Two-electron density-matrix bounds for triplet MgGe, (6e, 8o)

The bond length is set to 2.60 Å. H is the Coulomb Hamiltonian of 6 electrons in the 8 natural orbitals of a ³A₂ CASSCF/cc-pVTZ solution, with 19 inner orbitals (10 a₁, 1 a₂, 4 b₁, 4 b₂) kept full. This finite model is defined by its integrals in double precision, and its lower bounds say nothing about the continuum.

Orbitals (C2v labels; main atomic weights; outer means beyond the valence shells):
1 (a₁): σ on Ge; Ge 4s 88%, Mg 3s 10%
2 (a₁): σ; Mg 3s 58%, Ge 4p 31%
3 (b₁), 4 (b₂): Ge 4pπ
5 (a₁): nonbonding σ; Ge 4p 53%, Mg 3p 23%
6 (b₁), 7 (b₂): partly outer π
8 (a₁): partly outer σ

The determinant Φ with occupations |22110000⟩ and unpaired spins up lies at −2274.9732 hartree. E is H's lowest triplet eigenvalue, in millihartree (mEh) from there, and −E will be called the correlation energy. How closely does each positivity condition bound E, and what does it forbid?

Energy bounds are rounded outwards (lower ones down, upper ones up). The gaps and percentages that follow come from the printed numbers, and are rounded down where marked ≥.

⟨H⟩ is linear in the one- and two-electron density matrices (the moments), so its minimum under conditions that every state obeys is a lower bound, here certified in interval arithmetic. The minimizing moments are called the optimum. With annihilators a, occupations n = a†a and their total N, ⟨B†B⟩ ≥ 0 for any linear combination B of monomials aa (D), a†a† (Q) or a†a (G). For aaa (T1) or a†aa (T2), the three-electron terms cancel in ⟨B†B + BB†⟩ ≥ 0. With S_z = S = 1, the sum rules are ⟨X(N↑ − 4)⟩ = ⟨X(N↓ − 2)⟩ = ⟨XS₊⟩ = 0 for X = 1 or a†a. They fix 6 ↑↑, 8 ↑↓ and 1 ↓↓ electron pairs, and 6, 24 and 15 hole pairs. The 876 distinct moments fill blocks of these sizes.
operators | A₁ | A₂ | B₁ | B₂
D, Q, ΔS_z = 0 | 24 | 8 | 16 | 16
D, Q, ΔS_z = ±1 | 8 | 4 | 8 | 8
G, ΔS_z = 0 | 48 | 16 | 32 | 32
G, ΔS_z = ±1 | 24 | 8 | 16 | 16
T1, ΔS_z = ±1/2 | 64 | 48 | 56 | 56
T1, ΔS_z = ±3/2 | 12 | 16 | 14 | 14
T2, ΔS_z = ±1/2 | 224 | 144 | 184 | 184
T2, ΔS_z = ±3/2 | 64 | 48 | 56 | 56

H couples Φ by V = 80 mEh to a function with occupations |20112000⟩ that lies Δ = 222 above it, so those two alone reach about Δ/2 − √(V² + Δ²/4) = −26. Full CI (384 ³A₂ functions) gives a state Ψ with the leading weights |22110000⟩ 0.808, |20112000⟩ 0.082, |21111000⟩ 0.065, |11111001⟩ 0.0061, |11210100⟩ 0.0041, |11120010⟩ 0.0041 and occupations 1.964, 1.735, 0.994, 0.994, 0.258, 0.019, 0.019, 0.017. Ψ proves E ≤ −67.988 and is numerically exact, so a lower bound's gap to that is its own slack. Among cheaper upper bounds, CISD (85 functions) gives −63.1, CISDT (227 functions) gives −66.82 and CISDTQ (349 functions) gives −67.979, with excitations counted by orbital occupations.

In the ladder, Pauli caps each spin orbital at one electron. An eigenvalue is the least value of a condition's mean square over B with coefficients of norm 1, and the last column has those below −10⁻⁵ of the next two conditions, at each optimum.
conditions | E ≥ | gap | gap over −E | seconds | eigenvalues
D | −1211 | 1143.012 | 1681% | 0.3 | Q −1.9, G −6.2
D+Pauli | −768 | 700.012 | 1030% | 0.4 | Q −0.91, G −3.3
DQ | −275 | 207.012 | 304% | 0.3 | G −0.78, T1 −0.30
DG | −81.24 | 13.252 | 19% | 0.5 | Q −0.032, T1 −0.036
DQG | −78.81 | 10.822 | 16% | 0.6 | T1 −0.011, T2 −0.028
DQG+T1 | −74.85 | 6.862 | 10% | 1.2 | T2 −0.0099
DQG+T2 | −68.385 | 0.397 | 0.58% | 7.2 | –
DQG+T1+T2 | −68.385 | 0.397 | 0.58% | 7.3 | –

D alone lets orbital 1 [σ on Ge] hold 2.70 electrons, and Pauli closes 39% of the D gap.

The D+Pauli optimum violates Q, for example on orbitals 2 [σ] and 5 [nonbonding σ]. For B = a†₂↑a†₅↑, B†B = (1−n₂↑)(1−n₅↑) = 1 − n₂↑ − n₅↑ + n₂↑n₅↑ has the mean 0.016 in Ψ, but −0.819 in that optimum. In all, Q closes 70% of the D+Pauli gap. Imposing this inequality alone gives E ≥ −760, or 1.6% of the gain from Q. All of Q on these 2 orbitals gives E ≥ −750, or 3.7% of that gain.

The DQ optimum violates G, for example on orbitals 1 [σ on Ge] and 2 [σ]. For B = a†₁↑a₂↓, B†B = (1−n₁↑)n₂↓ = n₂↓ − n₁↑n₂↓ has the mean 0.005 in Ψ, but −0.095 in that optimum. In all, G closes 95% of the DQ gap. Imposing this inequality alone gains next to nothing. All of G on these 2 orbitals gives E ≥ −273, or 1.0% of the gain from G.

The DG optimum violates Q, for example on orbitals 1 [σ on Ge], 2 [σ] and 5 [nonbonding σ]. Take B₁ = a†₂↓a†₅↑ and B₂ = a†₁↑a†₁↓.
rounded mean of | Ψ | DG
B₁†B₁ = (1−n₂↓)(1−n₅↑) = 1 − n₂↓ − n₅↑ + n₂↓n₅↑ | 0.027 | 0.030
B₂†B₂ = (1−n₁↑)(1−n₁↓) = 1 − n₁↑ − n₁↓ + n₁↑n₁↓ | 0.004 | 0.014
B₁†B₂ = a₅↑a₂↓a†₁↑a†₁↓ = a†₁↑a†₁↓a₅↑a₂↓ | 0.004 | 0.032
In the last column the cross term's size exceeds the Cauchy–Schwarz limit √(0.030×0.014) = 0.020. For B = B₁ − B₂, ⟨B†B⟩ = 0.030 + 0.014 − 2×0.032 = −0.020, against 0.023 in Ψ. In all, Q closes 18% of the DG gap. Imposing this 2×2 block alone gives E ≥ −81.18, or 2.5% of the gain from Q. All of Q on these 3 orbitals gives E ≥ −80.74, or 21% of that gain.

The DQG optimum violates T1, for example on orbitals 1 [σ on Ge], 3, 4 [Ge 4pπ] and 6, 7 [partly outer π]. Take B₁ = a₆↑a₄↑a₁↓ and B₂ = a₇↑a₃↑a₁↓ (braces are anticommutators).
rounded mean of | Ψ | DQG
{B₁†, B₁} = n₁↓n₄↑n₆↑ + (1−n₁↓)(1−n₄↑)(1−n₆↑) = 1 − n₁↓ − n₄↑ − n₆↑ + n₁↓n₄↑ + n₁↓n₆↑ + n₄↑n₆↑ | 0.012 | 0.010
{B₂†, B₂} = n₁↓n₃↑n₇↑ + (1−n₁↓)(1−n₃↑)(1−n₇↑) | 0.012 | 0.010
{B₁†, B₂} = [n₁↓ + (1−n₁↓)]a†₄↑a†₆↑a₇↑a₃↑ = a†₄↑a†₆↑a₇↑a₃↑ | −0.008 | −0.014
In the last column the cross term's size exceeds the Cauchy–Schwarz limit √(0.010×0.010) = 0.010. For B = B₁ + B₂, ⟨B†B + BB†⟩ = 0.010 + 0.010 − 2×0.014 = −0.008, against 0.008 in Ψ. In all, T1 closes 37% of the DQG gap. Imposing this 2×2 block alone gives E ≥ −78.73, or 2.0% of the gain from T1. All of T1 on these 5 orbitals gives E ≥ −78.64, or 4.3% of that gain.

The DQG optimum violates T2, for example on orbitals 1 [σ on Ge], 2 [σ] and 5 [nonbonding σ]. Take B₁ = a†₁↓a₅↓a₅↑ and B₂ = a†₁↓a₂↓a₂↑.
rounded mean of | Ψ | DQG
{B₁†, B₁} = (1−n₁↓)n₅↑n₅↓ + n₁↓(1−n₅↑)(1−n₅↓) = n₁↓ − n₁↓n₅↑ − n₁↓n₅↓ + n₅↑n₅↓ | 0.821 | 0.793
{B₂†, B₂} = (1−n₁↓)n₂↑n₂↓ + n₁↓(1−n₂↑)(1−n₂↓) | 0.098 | 0.076
{B₁†, B₂} = [(1−n₁↓) + n₁↓]a†₅↑a†₅↓a₂↓a₂↑ = a†₅↑a†₅↓a₂↓a₂↑ | −0.260 | −0.262
In the last column the cross term's size exceeds the Cauchy–Schwarz limit √(0.793×0.076) = 0.245. For B = B₁ + 3B₂, ⟨B†B + BB†⟩ = 0.793 + 9×0.076 − 6×0.262 = −0.095, against 0.143 in Ψ. In all, T2 closes 96% of the DQG gap. Imposing this 2×2 block alone gives E ≥ −78.63, or 1.7% of the gain from T2. All of T2 on these 3 orbitals gives E ≥ −78.01, or 7.7% of that gain.

The DQG+T1 optimum violates T2, for example on orbitals 1 [σ on Ge], 2 [σ], 5 [nonbonding σ] and 8 [partly outer σ]. Take B₁ = a†₅↑a₂↓a₁↓, B₂ = a†₂↑a₅↓a₁↓ and B₃ = a†₈↑a₅↓a₂↓.
rounded mean of | Ψ | DQG+T1
{B₁†, B₁} = n₁↓n₂↓(1−n₅↑) + (1−n₁↓)(1−n₂↓)n₅↑ = n₅↑ + n₁↓n₂↓ − n₁↓n₅↑ − n₂↓n₅↑ | 0.8133 | 0.7920
{B₂†, B₂} = n₁↓(1−n₂↑)n₅↓ + (1−n₁↓)n₂↑(1−n₅↓) | 0.0902 | 0.0845
{B₃†, B₃} = n₂↓n₅↓(1−n₈↑) + (1−n₂↓)(1−n₅↓)n₈↑ | 0.0091 | 0.0055
{B₁†, B₂} = −[n₁↓ + (1−n₁↓)]a†₂↑a†₂↓a₅↓a₅↑ = −a†₂↑a†₂↓a₅↓a₅↑ | 0.2598 | 0.2566
{B₁†, B₃} = −[n₂↓ + (1−n₂↓)]a†₁↓a†₈↑a₅↓a₅↑ = −a†₁↓a†₈↑a₅↓a₅↑ | −0.0029 | −0.0034
{B₂†, B₃} = [n₅↓ + (1−n₅↓)]a†₁↓a†₈↑a₂↓a₂↑ = a†₁↓a†₈↑a₂↓a₂↑ | 0.0023 | 0.0025
For B = B₁ − 3B₂ + 2B₃, the last column gives ⟨B†B + BB†⟩ = 0.7920 + 9×0.0845 + 4×0.0055 − 6×0.2566 − 4×0.0034 − 12×0.0025 = −0.0087, against 0.0635 in Ψ. In all, T2 closes 94% of the DQG+T1 gap. Imposing this 3×3 block alone gains next to nothing. All of T2 on these 4 orbitals gives E ≥ −74.40, or 7.0% of the gain from T2.

The optima's moments, here and above, are uncertified. In this selection, n with no arrow counts both spins, and S is an orbital's spin.
rounded mean of | Ψ | DQG+T1+T2 | DQG+T1 | DQG | DQ
n₁ | 1.964 | 1.963 | 1.958 | 1.952 | 1.714
n₂ | 1.735 | 1.732 | 1.709 | 1.711 | 1.388
n₃, n₄ | 0.994 | 0.994 | 0.983 | 0.980 | 0.858
n₅ | 0.258 | 0.261 | 0.299 | 0.302 | 0.662
n₆, n₇ | 0.019 | 0.020 | 0.023 | 0.025 | 0.179
n₈ | 0.017 | 0.018 | 0.021 | 0.024 | 0.163
a†₅↑a†₅↓a₂↓a₂↑ | −0.260 | −0.259 | −0.257 | −0.262 | −0.178
a†₆↑a†₆↓a₂↓a₂↑ | −0.031 | −0.031 | −0.043 | −0.043 | −0.138
a†₈↑a†₈↓a₁↓a₁↑ | −0.028 | −0.029 | −0.044 | −0.050 | 0.010
S₃·S₄ | 0.243 | 0.243 | 0.232 | 0.227 | 0.156
S₂·S₃ | −0.020 | −0.020 | −0.019 | −0.017 | 0.042

So −68.385 ≤ E ≤ −67.988. CISD provably holds at least 63.1/78.81 ≥ 80.0% of the correlation energy by DQG, and 63.1/68.385 ≥ 92.2% by DQG+T1+T2.